Ground-state phase diagram of the hard-core lattice gas on the chain

The infinite chain has a site at every integer x, and R is the distance between two sites. Each site has an occupation n = 0 or 1, and H = Σ V nᵢnⱼ − Σ μ nᵢ, counting each pair once, with couplings labelled by symmetry class. No two particles may form a pair of class 1, 2 or 3.

class | R² | example | pairs per site
1 | 1 | 0 to 1 | 1
2 | 4 | 0 to 2 | 1
3 | 9 | 0 to 3 | 1
4 | 16 | −3 to 1 | 1
6 | 36 | −4 to 2 | 1

Bound the ground-state energy per site, E₀, for all real V₄, V₆ and μ.

With spatial averages θ = ⟨n⟩ and P = ⟨nᵢnⱼ⟩, the energy per site is E = −μθ + V₄P₄ + V₆P₆. An inequality that holds in every state of a small cluster can be averaged over all the cluster's symmetry images. That makes it a linear constraint on these moments in any configuration, periodic or not. Below, a, b, c, … are the values on a cluster's sites, in order, and brackets give the classes of their pairs.

On the straight row a at −4, b at 0, c at 2 [bc excluded; ab in class 4; ac in 6], the integer N = b+c−a has ⟨N⟩ = θ and ⟨N²⟩ = 3θ − 2P₄ − 2P₆, so N(N−1) ≥ 0 gives L₁ = θ − P₄ − P₆ ≥ 0.
On the straight row a at −2, b at −1, c at 0, d at 1, e at 2, f at 3, g at 4, add these lines, whose means follow the arrows:
  −(b + c + d + e + f) → −5θ
  bf → P₄
  −ag → −P₆
Over 14 allowed states the least sum is −1, so L₂ = 1 − 5θ + P₄ − P₆ ≥ 0.

These, with the obvious P₄ ≥ 0 and P₆ ≥ 0, enclose a polytope with 4 vertices. As E is linear, its least value at a vertex bounds E₀ from below.

vertex | k with Lₖ = 0 | θ | P₄ | P₆ | E
I | 1 | 0 | 0 | 0 | 0
II | 1, 2 | 1/4 | 1/4 | 0 | (V₄ − μ)/4
III | 2 | 1/5 | 0 | 0 | −μ/5
IV | 1, 2 | 1/6 | 0 | 1/6 | (V₆ − μ)/6

Periodic structures realize these:
I: the empty lattice.
II: particles only where x ≡ 0 mod 4 (4-site cell).
III: particles only where x ≡ 0 mod 5 (5-site cell).
IV: particles only where x ≡ 0 mod 6 (6-site cell).

As all 4 are realized, the bound is always exact. A realized vertex is a ground state wherever no adjacent vertex (in brackets) is lower:
I: V₄ ≥ μ (II), μ ≤ 0 (III), V₆ ≥ μ (IV).
II: μ ≥ V₄ (I), μ ≥ 5V₄ (III), 2V₆ + μ ≥ 3V₄ (IV).
III: μ ≥ 0 (I), 5V₄ ≥ μ (II), 5V₆ + μ ≥ 0 (IV).
IV: μ ≥ V₆ (I), 3V₄ ≥ 2V₆ + μ (II), 5V₆ + μ ≤ 0 (III).

The last table starts from the box in which each moment has its own range, and admits the Lₖ by cluster size. It counts the region's vertices and those that a structure realizes. The searches whose results were kept took 0.03 s, with candidate clusters and inequalities already listed.

inequalities | vertices | realized | relative volume
none | 8 | 1 | 720
up to 3 sites | 4 | 1 | 120
up to 7 sites | 4 | 4 | 1.00